Stability against breakup of a negative biexciton with hole mass 1.5 and electron masses 2, 1.5 and 1 in a plane

Five point charges move in a continuous plane, with H = Σ pᵢ²/2mᵢ + Σᵢ<ⱼ qᵢqⱼ/rᵢⱼ and ħ = 1. Particles 1 to 5 have charges −1, +1, +1, −1, −1 and masses 2, 1.5, 1.5, 1.5, 1. E is the bottom of the spectrum, at zero total momentum, with identical particles symmetric in space. Labels such as 12 name groups of particles. Is there a bound state, and by how much?

All bounds are rounded outwards (lower ones down, upper ones up). Percentages come from the printed numbers and, except the first trial function's, are rounded down.

By the HVZ theorem the continuum starts at the lowest breakup into two fragments. A trial energy proves binding only against lower bounds on those. A fragment with no attraction counts as 0, and a pair with attraction −g/r and ν = 1/mᵢ + 1/mⱼ has −2g²/ν. Triples are bounded below by a verified local energy (Barta) or by their pairs, and quadruples by a splitting into triples. Upper bounds come from Gaussians or from their own breakups. Rounded outwards:
12, 13: g = 1, ν = 7/6, energy [−1.7143, −1.7142]
24, 34: g = 1, ν = 4/3, energy −1.5
25, 35: g = 1, ν = 5/3, energy −1.2
123: [−1.9315, −1.9159], at least 11% below its pair 12
124, 134: [−1.8387, −1.8237], at least 6.3% below its pair 12
125, 135: [−1.7476, −1.7376], at least 1.3% below its pair 12
234: [−1.6957, −1.6823], at least 12% below its pair 24
235: [−1.3664, −1.3562], at least 13% below its pair 25
245, 345: [−1.5616, −1.5511], at least 3.4% below its pair 24
1234: [−4.1573, −3.5248]
1235: [−3.7333, −3.1952]
1245, 1345: [−2.2157, −1.8237]
2345: [−3.4713, −2.9616]

The breakups, up to symmetry, are:
fragments | their charges | energy
1234 + 5 | 0, −1 | [−4.1573, −3.5248]
245 + 13 | −1, 0 | [−3.2759, −3.2653]
125 + 34 | −1, 0 | [−3.2476, −3.2376]
1235 + 4 | 0, −1 | [−3.7333, −3.1952]
124 + 35 | −1, 0 | [−3.0387, −3.0237]
2345 + 1 | 0, −1 | [−3.4713, −2.9616]
123 + 45 | +1, −2 | [−1.9315, −1.9159]
1245 + 3 | −2, +1 | [−2.2157, −1.8237]
234 + 15 | +1, −2 | [−1.6957, −1.6823]
235 + 14 | +1, −2 | [−1.3664, −1.3562]
145 + 23 | −3, +2 | 0
The threshold is in [−4.1573, −3.5248].

A first trial function is exp(−Σ aᵢⱼrᵢⱼ²), with a₁₂ = a₁₃ = 0.51, a₂₄ = a₃₄ = 0.37, a₂₅ = a₃₅ = 0.0038 and the rest zero. Its kinetic energy is Σaν ≈ (2 × 0.51 × 7/6 + 2 × 0.37 × 4/3 + 2 × 0.0038 × 5/3) ≈ 2.19. Each ⟨1/r⟩ is √(2π/Ω), where Ω is the pair's resistance in a network of conductances aᵢⱼ: Ω₁₂ = Ω₁₃ = 1.546, Ω₁₄ = 2.332, Ω₁₅ = 132.6, Ω₂₃ = 2.263, Ω₂₄ = Ω₃₄ = 1.917, Ω₂₅ = Ω₃₅ = 132.1, Ω₄₅ = 132.9. The potential energy is −2 × 2.016 + 1.641 + 0.2177 + 1.666 − 2 × 1.810 − 2 × 0.2181 + 0.2174 ≈ −4.35. The total, about −2.16, is 48% short of −4.1573.

Sums of such Gaussians, symmetrized and with every aᵢⱼ locally optimized as a random search adds terms, under a growing cap on their widths, give in ball arithmetic the upper bounds U. Margins are relative, and rounded down.
Gaussians | U | margin below −4.1573 | below −3.5248 (no proof) | seconds
1 | −2.57 | −38.2% | −27.1% | 0.09
4 | −3.24 | −22.1% | −8.08% | 0.4
12 | −3.46 | −16.8% | −1.84% | 1.1
35 | −3.6418 | −12.4% | 3.31% | 2.3
100 | −3.6814 | −11.5% | 4.44% | 6.9
300 | −3.6892 | −11.3% | 4.66% | 34

The best U is 0.16 below the fragments' own upper bound, but two upper bounds prove nothing. Binding stays unproved until 1234 + 5 and 1235 + 4 can be shown to lie above −3.6892. A separate splitting of H into triples gives E ≥ −5.431, so the binding energy is at most 1.91.

In the last trial state (⟨1/r⟩ is rounded so as to raise the energy, and ⟨r⟩ is uncertified):
pairs | qᵢqⱼ | ⟨1/r⟩ | ⟨r⟩ | ⟨r⟩ of the pair alone
12, 13 | −1 | 2.4344 | 0.880 | 0.583
14 | +1 | 1.2553 | 1.22 | –
15 | +1 | 0.95307 | 1.69 | –
23 | +1 | 1.3693 | 1.13 | –
24, 34 | −1 | 2.0988 | 0.996 | 0.667
25, 35 | −1 | 1.3888 | 1.53 | 0.833
45 | +1 | 0.88832 | 1.78 | –